Sharing out the kinetic energy in HeH₈⁹⁺ as a nonagon

Nuclei 1–9, of charges 1, 1, 1, 1, 1, 1, 2, 1, 1, are fixed in order around a regular nonagon of side 0.5 about the origin of the xy plane, with 1 on the x axis. An electron in ℝ³, at distances r₁, …, r₉ from them, has H = −½Δ − 1/r₁ − … − 1/r₆ − 2/r₇ − 1/r₈ − 1/r₉ in atomic units. How well do fragments of fewer than 9 nuclei bound its ground energy E from below?

Bounds are rounded outwards (lower ones down, upper ones up). Gaps, and the percentages of them closed, come from the printed bounds.

The point group C₂v makes the sites within {1,4}, {2,3}, {5,9} and {6,8} equivalent. The distances are
site | to 1,4 | to 2,3 | to 5,9 | to 6,8 | to 7
1 | 1.27 | 0.5, 0.940 | 0.5, 1.44 | 0.940, 1.44 | 1.27
2 | 0.5, 0.940 | 0.5 | 0.940, 1.27 | 1.27, 1.44 | 1.44
5 | 0.5, 1.44 | 0.940, 1.27 | 1.44 | 0.5, 1.27 | 0.940
6 | 0.940, 1.44 | 1.27, 1.44 | 0.5, 1.27 | 0.940 | 0.5
7 | 1.27 (×2) | 1.44 (×2) | 0.940 (×2) | 0.5 (×2) | –

If H is an average of Hamiltonians with charges on fewer sites, E is at least the average of their ground energies, since H's ground state is a trial state for each of these fragments. If each fragment's weight is shared among its images under C₂v, it's enough to match the total charges 2 on {1,4}, 2 on {2,3}, 2 on {5,9}, 2 on {6,8} and 2 on {7}. Single atoms do best with charge 10 each and the weights 1/5, 1/5, 1/5, 1/5 and 1/5, which gives E ≥ −50. For more sites, a search with linear programs picks weights, and charges in steps of 0.5. Beyond pairs it skips some sets of sites, favouring the most spread out. Pairs are certified in spheroidal coordinates, larger fragments by Birman–Schwinger.

With nearest-neighbour pairs:
−½Δ − 5/r₁ − 5/r₉ (sites 0.5 apart) ≥ −24.85, weight 2/5
−½Δ − 5/r₂ − 5/r₃ (sites 0.5 apart) ≥ −24.85, weight 1/5
−½Δ − 5/r₆ − 5/r₇ (sites 0.5 apart) ≥ −24.85, weight 2/5
The charges add up: (2/5)(5) = 2 on {1,4}; (1/5)(10) = 2 on {2,3}; (2/5)(5) = 2 on {5,9}; (2/5)(5) = 2 on {6,8}; (2/5)(5) = 2 on {7}. So E ≥ −(2/5)(24.85) − (1/5)(24.85) − (2/5)(24.85) ≥ −24.85.

With all pairs:
−½Δ − 5/r₁ − 5/r₆ (sites 1.44 apart) ≥ −16.10, weight 2/5
−½Δ − 5/r₂ − 5/r₇ (sites 1.44 apart) ≥ −16.10, weight 2/5
−½Δ − 5/r₅ − 5/r₉ (sites 1.44 apart) ≥ −16.10, weight 1/5
The charges add up: (2/5)(5) = 2 on {1,4}; (2/5)(5) = 2 on {2,3}; (1/5)(10) = 2 on {5,9}; (2/5)(5) = 2 on {6,8}; (2/5)(5) = 2 on {7}. So E ≥ −(2/5)(16.10) − (2/5)(16.10) − (1/5)(16.10) ≥ −16.10.

With triples:
−½Δ − 3/r₁ − 3/r₃ − 3.5/r₇ (sites 0.940, 1.27, 1.44 apart) ≥ −11.45, weight 1100/5563
−½Δ − 3.5/r₁ − 3/r₅ − 3/r₇ (sites 1.44, 1.27, 0.940 apart) ≥ −11.45, weight 876/5563
−½Δ − 4/r₁ − 3.5/r₅ − 3.5/r₇ ≥ −14.03, weight 1190/5563
−½Δ − 3.5/r₂ − 3.5/r₅ − 3.5/r₈ (sites 1.27, 1.27, 1.27 apart) ≥ −12.61, weight 916/5563
−½Δ − 3.5/r₂ − 3/r₆ − 3/r₈ (sites 1.44, 1.27, 0.940 apart) ≥ −11.45, weight 1320/5563
−½Δ − 3.5/r₅ − 3/r₇ − 3.5/r₉ (sites 0.940, 1.44, 0.940 apart) ≥ −13.06, weight 161/5563
The charges add up: (1100/5563)(3) + (876/5563)(3.5) + (1190/5563)(4) = 2 on {1,4}; (1100/5563)(3) + (916/5563)(3.5) + (1320/5563)(3.5) = 2 on {2,3}; (876/5563)(3) + (1190/5563)(3.5) + (916/5563)(3.5) + (161/5563)(7) = 2 on {5,9}; (916/5563)(3.5) + (1320/5563)(6) = 2 on {6,8}; (1100/5563)(3.5) + (876/5563)(3) + (1190/5563)(3.5) + (161/5563)(3) = 2 on {7}. So E ≥ −(1100/5563)(11.45) − (876/5563)(11.45) − (1190/5563)(14.03) − (916/5563)(12.61) − (1320/5563)(11.45) − (161/5563)(13.06) ≥ −12.24.

With quadruples:
−½Δ − 2.5/r₁ − 2/r₃ − 1.5/r₅ − 3/r₇ (sites 0.940, 1.44, 1.27, 0.940, 1.44, 0.940 apart) ≥ −10.06, weight 8/69
−½Δ − 2.5/r₁ − 2/r₃ − 2/r₅ − 3/r₇ ≥ −10.70, weight 6/23
−½Δ − 1.5/r₁ − 3/r₃ − 3/r₆ − 3/r₈ (sites 0.940, 1.44, 0.940, 1.27, 1.44, 0.940 apart) ≥ −12.36, weight 4/23
−½Δ − 2.5/r₁ − 2.5/r₄ − 3/r₆ − 3/r₈ (sites 1.27, 1.44, 0.940, 0.940, 1.44, 0.940 apart) ≥ −13.20, weight 11/69
−½Δ − 2.5/r₂ − 2.5/r₅ − 3/r₇ − 2/r₉ (sites 1.27, 1.44, 0.940, 0.940, 1.44, 0.940 apart) ≥ −11.67, weight 20/69
The charges add up: (8/69)(2.5) + (6/23)(2.5) + (4/23)(1.5) + (11/69)(5) = 2 on {1,4}; (8/69)(2) + (6/23)(2) + (4/23)(3) + (20/69)(2.5) = 2 on {2,3}; (8/69)(1.5) + (6/23)(2) + (20/69)(4.5) = 2 on {5,9}; (4/23)(6) + (11/69)(6) = 2 on {6,8}; (8/69)(3) + (6/23)(3) + (20/69)(3) = 2 on {7}. So E ≥ −(8/69)(10.06) − (6/23)(10.70) − (4/23)(12.36) − (11/69)(13.20) − (20/69)(11.67) ≥ −11.60.

All 9 nuclei together, with 10 Sturmian shells each, give −11.161 ≤ E ≤ −11.141 in 1.8 s. Gaps are measured from −11.141.
fragments | site sets tried | lower | gap/(−E) | previous gap closed | added time
atoms | 5 | −50 | 349% | – | –
nearest-neighbour pairs | 5 | −24.85 | 123% | 65% | 0.2 s
all pairs | 20 | −16.10 | 45% | 64% | 0.6 s
triples | 18 | −12.24 | 9.9% | 78% | 13 s
quadruples | 13 | −11.60 | 4.1% | 58% | 27 s

By weight, the chosen pairs are 1.44 apart, against 1.04 over all 36 pairs. Searching again without one pair and its equivalents takes −16.10 to −16.34 for {1,6}, −16.34 for {2,7} and −16.22 for {5,9}. The pair bound lets each fragment choose its own state, with these uncertified moments:
state | ⟨−½Δ⟩ | ⟨1/r⟩ at 1,4 | ⟨1/r⟩ at 2,3 | ⟨1/r⟩ at 5,9 | ⟨1/r⟩ at 6,8 | ⟨1/r⟩ at 7
{1,6}, charges 5, 5 | 11.9 | 2.80 | – | – | 2.80 | –
{2,7}, charges 5, 5 | 11.9 | – | 2.80 | – | – | 2.80
{5,9}, charges 5, 5 | 11.9 | – | – | 2.80 | – | –
all 9 | 2.9 | 1.09 | 1.00 | 1.30 | 1.66 | 1.99
On average they pay 11.9 of kinetic energy for 28.0 of attraction, where the real state pays 2.9 for 14.0.